Ground-state bootstrap of a soft mode with two components

On the whole of ℝ², with ħ = 1, H = ½(p_x² + p_y²) + V and
  V = −0.25(x² + y²) + (x² + y²)² + 2x²y² + 0.25xy.
Bound the ground energy E₀ on both sides.

Bounds, including derived ones, are rounded outwards (lower ones down, upper ones up). Widths, growth factors and percentages come from the printed numbers, and keep two significant digits.

Expanded, V = x⁴ + 4x²y² + y⁴ − 0.25x² + 0.25xy − 0.25y². The ground state is invariant under (x, y) → (−x, −y) and (x, y) → (y, x). The partial derivatives of V are
  V_x = 4x³ + 8xy² − 0.5x + 0.25y
  V_y = 8x²y + 4y³ + 0.25x − 0.5y
Stationarity, ⟨[H, O]⟩ = 0, gives
  O = xp_x: ⟨p_x²⟩ = 4⟨x⁴⟩ + 8⟨x²y²⟩ − 0.5⟨x²⟩ + 0.25⟨xy⟩
So E₀ = ⟨ε⟩, with ε = 3x⁴ + 12x²y² + 3y⁴ − 0.5x² + 0.5xy − 0.5y².

Every state has ⟨O†O⟩ ≥ 0, and the ground state also has ⟨O†[H, O]⟩ ≥ 0, as O cannot lower its energy. For O = ∂_x + W, with a polynomial W, these are ⟨P⟩ ≥ 0 and ⟨N⟩ ≥ 0, where
  P = xV_x + W² − W_x, N = ½V_xx − 2WV_x + 0.5|∇W|², and likewise in the other variables.

From below:
  O = ∂_x + 1.5x + 0.1y: P₁ = 4x⁴ + 8x²y² + 1.75x² + 0.55xy + 0.01y² − 1.5
  O = ∂_y + 0.1x + 1.5y: P₂ = 8x²y² + 4y⁴ + 0.01x² + 0.55xy + 1.75y² − 1.5
  ε − 0.5P₁ − 0.5P₂ = x⁴ + 4x²y² + y⁴ − 1.38x² − 0.05xy − 1.38y² + 1.5
This equals 1 + vᵀGv, where the positive pivots of G's Gaussian elimination show that it is a sum of squares:
  v = (y², xy, x², 1), G = [1, 0, 0.99, −0.69; 0, 2.02, 0, −0.025; 0.99, 0, 1, −0.69; −0.69, −0.025, −0.69, 0.5], pivots ≈ 1.0, 2.0, 0.020, 0.021
Hence E₀ ≥ 1.

From above:
  O = ∂_x + 3x: N₃ = −24x⁴ − 48x²y² + 9x² − 1.5xy + 4y² + 4.25
  O = ∂_y + 3y: N₄ = −48x²y² − 24y⁴ + 4x² − 1.5xy + 9y² + 4.25
  −ε − 0.16N₃ − 0.16N₄ = 0.84x⁴ + 3.36x²y² + 0.84y⁴ − 1.58x² − 0.02xy − 1.58y² − 1.36
This equals −2.13 + vᵀGv:
  v = (y², xy, x², 1), G = [0.84, 0, 0.8, −0.79; 0, 1.76, 0, −0.01; 0.8, 0, 0.84, −0.79; −0.79, −0.01, −0.79, 0.77], pivots ≈ 0.84, 1.8, 0.078, 0.0088
Hence E₀ ≤ 2.13.

Give weight 1 to x and y and weight 2 to each momentum. Both conditions, for all O up to a total weight, and stationarity, for products of two such O, form a semidefinite program in the moments. Its least and greatest ⟨H⟩ bound E₀, and its duals are checked exactly. The width between the bounds is relative to the zero-point energy, E₀ − min V ≈ 1.49.

constraints | free moments | lower | upper | width | seconds
⟨V⟩ with position moments only | 5 | −0.0235 | none | — | 0.02
weight 2, without ⟨O†[H, O]⟩ ≥ 0 | 5 | 1.02 | none | — | 0.02
weight 2 (8 operators) | 5 | 1.02 | 2.11 | 0.73 | 0.04
weight 3 (16 operators) | 10 | 1.4601 | 1.522 | 0.042 | 0.09
weight 4 (30 operators) | 16 | 1.464857 | 1.4660 | 7.7×10⁻⁴ | 0.1
weight 5 (50 operators) | 25 | 1.46488235 | 1.4648839 | 1.0×10⁻⁶ | 0.2
weight 6 (80 operators) | 35 | 1.46488240 | 1.46488242 | 1.3×10⁻⁸ | 0.7

Trial states give E₀ ≤ 1.484 (Hartree product) and E₀ ≤ 1.46488241 (44 oscillator states a variable). The bootstrap's upper bound passes the first at weight 4.

With constraints left out at weight 4, each bound's distance from the opposite end of the best interval, [1.46488240, 1.46488241], grows by the factor in brackets:

restriction | lower | upper
momenta appear in no product | 1.453 (×470) | 2.11 (×580)
no product of two momenta | 1.46467 (×8.4) | 1.4660 (×1.0)
no O above weight 2 mixes variables | 1.446 (×740) | 1.557 (×82)
⟨O†O⟩ only without momenta | 1.06 (×16000) | 1.59 (×110)
⟨O†[H, O]⟩ ≥ 0 only to weight 3, stationarity kept | 1.4601 (×190) | 1.522 (×51)

The same constraints bound other means. The further columns are uncertified.

mean of | certified at weight 4 | a loose optimum at weight 2, without ⟨O†[H, O]⟩ ≥ 0 | Hartree product state
x² | [0.25083, 0.25160] | 0.3378 | 0.25
xy | [−0.00639, −0.00557] | −0.015 | 0 within 10⁻⁴
x⁴ | [0.17628, 0.17715] | 0.2281 | 0.17
p_x² | [1.01900, 1.01963] | 0.74 | 1.03

The loose optimum has ⟨x⁴⟩/⟨x²⟩² = 2.00, while the true ratio is in [2.784, 2.816]. O = x − y − 0.07x³ + 0.13x²y − 0.13xy² + 0.07y³ has zero mean, ⟨O[H, O]⟩ ≤ 0.8445 and ⟨O²⟩ ≥ 0.4369, so E₁ − E₀ ≤ 1.933 (diagonalization gives 1.923). A Gaussian with variances 0.24 and 0.24 gives E₀ ≤ 1.4977, above the best upper bound by 2.2% of the zero-point energy.